Building the Kantorovich potential of three electrons on 6 sites of a triangular lattice

A finite lattice model has three electrons, at most one per site. Along two unit vectors at 60°, the sites are A (0,0), B (1,0), C (0,1), D (1,1), E (1,2), F (1,3):

  A B
   C D
      E
       F

The screened pair energy 200 exp(−r/2)/r is rounded to w = 121, 49, 37, 20, 15, 9 at squared distances r² = 1, 3, 4, 7, 9, 13. The mean occupations are ρ = A 0.3, B 0.5, C 0.6, D 0.8, E 0.6, F 0.2. A plan is a mixture of configurations (lists of occupied sites) with these means, and V is the least mean repulsion of any plan. No quantum state with these occupations has less.

The pair energies are
    B   C   D   E   F
A 121 121  49  20   9
B     121 121  37  15
C         121  49  20
D             121  37
E                 121

Given any potential u on the sites, call a configuration's repulsion minus its sum of u its net energy. If c is the lowest of the 20 net energies, averaging gives V ≥ c + Σ u_i ρ_i. Start from the Fermi–Amaldi potential, 2/3 of Σ_{j≠i} w_ij ρ_j, rounded: u = A 124, B 154, C 151, D 152, E 117, F 83. The lowest is ADF, with c = 95 − 124 − 152 − 83 = −264, so V ≥ −264 + 413.2 = 149.2.

If every lowest configuration has at most k electrons in a set S, but ρ(S) > k, raising u on S by δ gains δ(ρ(S) − k), until a fuller configuration ties. Each step scans many sets for an S with a large gain. It lists the configurations that are lowest, then one that ties with them soonest and its present net energy. A site written twice counts double, and is raised by 2δ.
1. S = CDE has ρ = 2 but gets 1 from ADF. BCE has 2 there, at 207 − 154 − 151 − 117 = −215, so δ = 49. Now u = (124, 154, 200, 201, 166, 83), c = −313, V ≥ 198.2.
2. S = ABCD has ρ = 2.2 but gets 2 from ADF, BCE. ACD has 3 there, at 291 − 124 − 200 − 201 = −234, so δ = 79. Now u = (203, 233, 279, 280, 166, 83), c = −471, V ≥ 214.
3. S = BD has ρ = 1.3 but gets 1 from ACD, ADF, BCE. BCD has 2 there, at 363 − 233 − 279 − 280 = −429, so δ = 42. Now u = (203, 275, 279, 322, 166, 83), c = −513, V ≥ 226.6.
4. S = DE has ρ = 1.4 but gets 1 from ACD, ADF, BCD, BCE. ADE has 2 there, at 190 − 203 − 322 − 166 = −501, so δ = 12. Now u = (203, 275, 279, 334, 178, 83), c = −525, V ≥ 231.4.
5. S = CDEF has ρ = 2.2 but gets 2 from ACD, ADE, ADF, BCD, BCE. CDF has 3 there, at 178 − 279 − 334 − 83 = −518, so δ = 7. Now u = (203, 275, 286, 341, 185, 90), c = −539, V ≥ 232.8.
6. S = BDEF has ρ = 2.1 but gets at most 2 from ACD, ADE, ADF, BCD, BCE, CDF. BDF has 3 there, at 173 − 275 − 341 − 90 = −533, so δ = 6. Now u = (203, 281, 286, 347, 191, 96), c = −551, V ≥ 233.4.
7. S = BCDDEEF has ρ = 4.1 but gets at most 4 from ADE, ADF, BCD, BCE, BDF, CDF. BDE has 5 there, at 279 − 281 − 347 − 191 = −540, so δ = 11. Now u = (203, 292, 297, 369, 213, 107), c = −595, V ≥ 234.5.

The lowest configurations can now be mixed into ρ, and such a plan attains the bound:
probability | configuration | repulsion | sum of u
0.3 | ADE | 49 + 20 + 121 = 190 | 785
0.2 | BCD | 121 + 121 + 121 = 363 | 958
0.2 | BCE | 121 + 37 + 49 = 207 | 802
0.2 | CDF | 121 + 20 + 37 = 178 | 773
0.1 | BDE | 121 + 37 + 121 = 279 | 874
Hence V = 0.3·190 + 0.2·363 + 0.2·207 + 0.2·178 + 0.1·279 = 234.5, which is 75.27 below the mean field, Σ_{i<j} w_ij ρ_i ρ_j = 309.77. Relative to that 75.27, the gap was 113% initially, 27% after step 2, 4.1% after step 4 and 1.5% after step 6.

Other starting points would have given:
trial potential | u, rounded | lowest | V ≥ | gap
zero | 0, 0, 0, 0, 0, 0 | ADF | 95 | 185%
the Hartree potential Σ_{j≠i} w_ij ρ_j | 186, 231, 227, 228, 175, 124 | ADF | 176.7 | 77%
the potential of ρ less the one unit of charge nearest the site (its own first) | 101, 170, 179, 204, 127, 44 | BCE | 201.9 | 43%